Sum-rule bounds on the π polarizability of 3-aminophenol

3-Aminophenol, C₆H₇NO, is the planar ring C(OH)–CH–C(NH₂)–CH–CH–CH, numbered 1 to 6 in that order, with O7 on C1 and N8 on C3. The ring atoms lie on a circle in the yz plane, with z pointing from its centre to C1 and numbers increasing from +z towards +y, and outside bonds are radial (120° angles within substituents, O–H turned towards the next ring atom). It has C1–C2 = 1.41, C2–C3 = 1.41, C3–C4 = 1.41, C4–C5 = 1.39, C5–C6 = 1.40, C6–C1 = 1.40, C1–O7 = 1.35, C3–N8 = 1.38, O–H = 0.97, C–H = 1.09 and N–H = 1.01 Å. Ĥ is the Coulomb Hamiltonian of 10 π electrons (48 more are frozen) in 8 orbitals: π₁² π₂² π₃² π₄² π₅² of Hartree–Fock (RHF) in cc-pVDZ, and the 3 virtual π combinations closest to the STO-3G space. Its rounded integrals define a finite-basis problem, not the continuum one. Energies are in Eh, with totals counted from E(RHF) = −360.617 Eh. The Fock levels are π₁ −0.582 (61% on O7), π₂ −0.516 (38% on N8), π₃ −0.424 (32% on N8), π₄ −0.316 (42% on C2), π₅ −0.277 (32% on C6), π₆ 0.250 (36% on C5), π₇ 0.268 (34% on C3) and π₈ 0.478. Percentages are uncertified weights of orbitals on atoms and, below, of vectors in excitations i → a of the RHF determinant (only the largest are listed).

ψ is the lowest of 1176 ¹A′ states (in Cs). An excited state n, at ω above it, has strength s = |⟨n|Z|ψ⟩|², where Z sums the electrons' coordinates. Bound α_zz = 2Σs/ω, and likewise α_yy, in atomic units, from the sums m_k = Σsωᵏ, which are expectation values in ψ, and a sharp floor under ω. Bounds are rounded outwards. Widths are taken from the printed bounds; other table entries, intermediate steps and diagnostics use unrounded values.

Z takes ψ into 1175 excited ¹A′ states, as 42% π₅ → π₆ and 41% π₄ → π₇. The lowest (49% π₅ → π₆) has ω ≥ Δ = 0.238. Both ψ and Δ come from an untimed diagonalization, and are then verified. The sums are m₀ = 5.60307, m₁ = 2.29179, m₂ = 0.972849 and m₃ = 0.440266. Putting every ω at Δ gives Unsöld's α_zz ≤ 2m₀/Δ = 11.206/0.238 ≈ 47.1. The mean is a₁ = m₁/m₀ = 0.40902, so by convexity α_zz ≥ 11.206/0.40902 ≈ 27.3. With the variance b₁² = m₂/m₀ − a₁² ≈ 0.00633, the worst case is a 2×2 matrix with elements a₁, b₁ and a* that has one level at Δ. That needs a* = 0.238 + 0.00633/(0.40902 − 0.238) ≈ 0.2750, so α_zz ≤ 11.206/(0.40902 − 0.00633/0.2750) ≈ 29.1. From m₃ the true element is a₂ ≈ 0.7856, and 11.206/(0.40902 − 0.00633/0.7856) ≈ 27.94 is a lower bound again. In general the sums through m_2k fix k Lanczos steps, and α_zz = 2m₀/(a₁ − b₁²/(a₂ − b₂²/…)). As the derivatives of 1/ω alternate in sign, this is too low when cut off after a_k (Gauss), and too high when closed by the a* that puts a pole at Δ (Radau):
k | a_k | b_k | a* | α_zz ≥ | ≤ | width/middle
1 | 0.4090 | 0.07954 | 0.2750 | 27.3 | 29.1 | 6.4%
2 | 0.7856 | 0.3126 | 0.4294 | 27.94 | 28.18 | 0.86%
3 | 0.9548 | 0.5229 | 0.7584 | 28.031 | 28.097 | 0.24%
4 | 1.208 | 0.5025 | 0.7995 | 28.063 | 28.082 | 0.068%
5 | 1.258 | 0.6220 | 1.082 | 28.0729 | 28.0785 | 0.020%

The 5 steps take 10 ms. At k = 2, Gauss puts the rounded strengths 5.382 at 0.393 and 0.221 at 0.802, and Radau 0.312 at 0.238, 5.209 at 0.410 and 0.082 at 0.976. The uncertified spectrum's main lines are 0.310 at 0.364 (20% π₃ → π₆), 3.50 at 0.390 (36% π₄ → π₇) and 0.993 at 0.416 (31% π₄ → π₆). Radau's pole at Δ gives 9.3% of its bound, and the real level 3.4% of α_zz. The upper side has 44% of the unrounded slack. The oscillator strengths sum to 2m₁ = 4.58, against 10 active electrons.

Y takes ψ into 1175 excited ¹A′ states, as 50% π₅ → π₇, 31% π₄ → π₆ and 5.6% π₃ → π₆. The lowest (49% π₅ → π₆) has ω ≥ Δ = 0.238. Here m₀ = 5.415, so α_yy ≤ 10.83/0.238 ≈ 45.6, and then:
k | a_k | b_k | a* | α_yy ≥ | ≤ | width/middle
1 | 0.4068 | 0.08016 | 0.2761 | 26.6 | 28.3 | 6.2%
2 | 0.7986 | 0.2951 | 0.4046 | 27.16 | 27.37 | 0.77%
3 | 0.9728 | 0.4271 | 0.5591 | 27.230 | 27.273 | 0.16%

By each table's last row, the difference α_zz − α_yy lies in [0.7999, 0.8485], and its sign is settled at k = 2. At a frequency ν < 0.238, 2/ω becomes 1/(ω − ν) + 1/(ω + ν). At k = 5, the ν² coefficient of α_zz lies in [186.5, 187.7], and α_zz(ν) in:
ν | k = 1 | k = 2 | k = 5
0.071 | [28.2, 30.4] | [28.87, 29.22] | [29.048, 29.062]
0.14 | [31.0, 35.8] | [31.94, 32.92] | [32.338, 32.421]
0.21 | [37.2, 64.4] | [38.9, 46.5] | [40.4, 42.2]